Closed-walk bounds for the Kitaev model on the bond-decorated martini lattice, K = (3, 1, 3)

Spins 1/2, with their three Pauli matrices Γ, sit on the infinite martini lattice with an extra site on every bond. Its 2D cell has ten sites (A1 to A3, B, C1 to C3, D1 to D3), and D2(0,1) is D2 shifted by (0,1) cells. Each cell's twelve bonds form three symmetry classes:
class 1, K₁ = 3: A1–C1, A1–C3, A2–C1, A2–C2, A3–C2, A3–C3 (making hexagons)
class 2, K₂ = 1: A1–D2, A2–D1, A3–D3 (making dimers)
class 3, K₃ = 3: B–D1, B–D2(0,1), B–D3(1,0) (making three-arm stars)
A site uses a different Γ for each of its bonds in H = Σ K ΓᵢΓⱼ. Bound the ground-state energy per site, e, without assuming a flux sector.

Bounds are rounded outwards (lower ones down, upper ones up), and any percentage after “over” down. Gaps come from the printed bounds.

Kitaev's mapping turns H into free Majorana fermions with conserved bond signs uᵢⱼ = −uⱼᵢ = ±1. For the best signs, e = −⟨|ε|⟩/2, averaged over the eigenvalues ε of Mᵢⱼ = iKuᵢⱼ. Row sums show |ε| ≤ 9. The moments μₙ = ⟨εⁿ⟩ count closed walks, and odd loops cancel against their reverses. Let w₁ be the mean product of iu around these loops, from −1 (π flux) to 1:
w₁: A1–C1–A2–C2–A3–C3, one hexagon a cell
With ΣK² = 19 at A1, 27 at B, 18 at C1 and 10 at D1,
  μ₂ = 84/5
  μ₄ = 2352/5
  μ₆ = 71688/5 + (4374/5)w₁
  μ₈ = 2285256/5 + (332424/5)w₁
  μ₁₀ = 75104904/5 + 3551688w₁

Per cell, M maps the amplitudes of six C and D sites onto only four A and B sites, so 1/5 of the modes are zero in every sector. Leaving those out makes μ₀ = 4/5. Cauchy–Schwarz gives e ≥ −√(μ₀μ₂)/2 ≥ −1.8331. An even polynomial that touches t = |ε| from above at 3 and 6 uses more:
  32076 + 6075t² − 108t⁴ + t⁶ − 26244t = (t − 3)²(t − 6)²(99 + 18t + t²) ≥ 0.
Averaging gives 26244⟨|ε|⟩ ≤ 456276/5 + (4374/5)w₁, which is at most 92130, at w₁ = 1. So e ≥ −15355/8748 > −1.7553.

For a trial sector, take u = 1 along each bond as listed, but −1 on A3–D3, repeated in every cell. Then w₁ = 1, and this sector has μ₄ = 2352/5 and μ₆ = 76062/5. Hölder's inequality gives e ≤ −√(μ₂³/μ₄)/2 ≤ −1.5874, and polynomials under |ε| of degree 8, 12, 16, 20 and 60 give −1.7336, −1.7520, −1.7522, −1.7523 and −1.7523. An uncertified band sum is −1.7523.

Any even polynomial above |ε| on [0, 9] bounds e from below once every loop is given its worst flux. A linear program picks one of each degree, and Sturm's theorem checks it. The last two columns describe the uncertified optimum, and unlike the others use that two loops' signs can fix a third's.
degree | loop types | e ≥ | relative gap to −1.7523 | touches at t | w₁
2 | 0 | −1.8331 | 4.6% | 4.6 | –
4 | 0 | −1.7965 | 2.5% | 4.3, 9.0 | –
6 | 1 | −1.7546 | 0.13% | 3.2, 5.9 | 1
8 | 1 | −1.7537 | 0.080% | 3.2, 5.9, 9.0 | 1
10 | 1 | −1.7524 | 0.0057% | 3.1, 5.2, 6.2 | 1
12 | 1 | −1.7524 | 0.0057% | 3.1, 5.2, 6.1, 9.0 | 1
14 | 1 | −1.7524 | 0.0057% | 3.1, 4.0, 5.2, 6.2 | 1
16 | 1 | −1.7524 | 0.0057% | 3.1, 3.8, 5.2, 6.2 | 1
18 | 2 | −1.7524 | 0.0057% | 3.0, 3.1, 3.2, 5.2, 5.9, 6.2 | 1
20 | 4 | −1.7524 | 0.0057% | 3.0, 3.2, 5.2, 5.8, 5.9, 6.1, 6.2 | 1

The best lower bound is the table's entry for degree 10, from a separate polynomial that isn't printed. So −1.7524 ≤ e ≤ −1.7523. At degree 20, and using that two loops' signs can fix a third's, w₁ ≤ 0.99 would force e ≥ −1.7520, so over 99% of those hexagons have zero flux.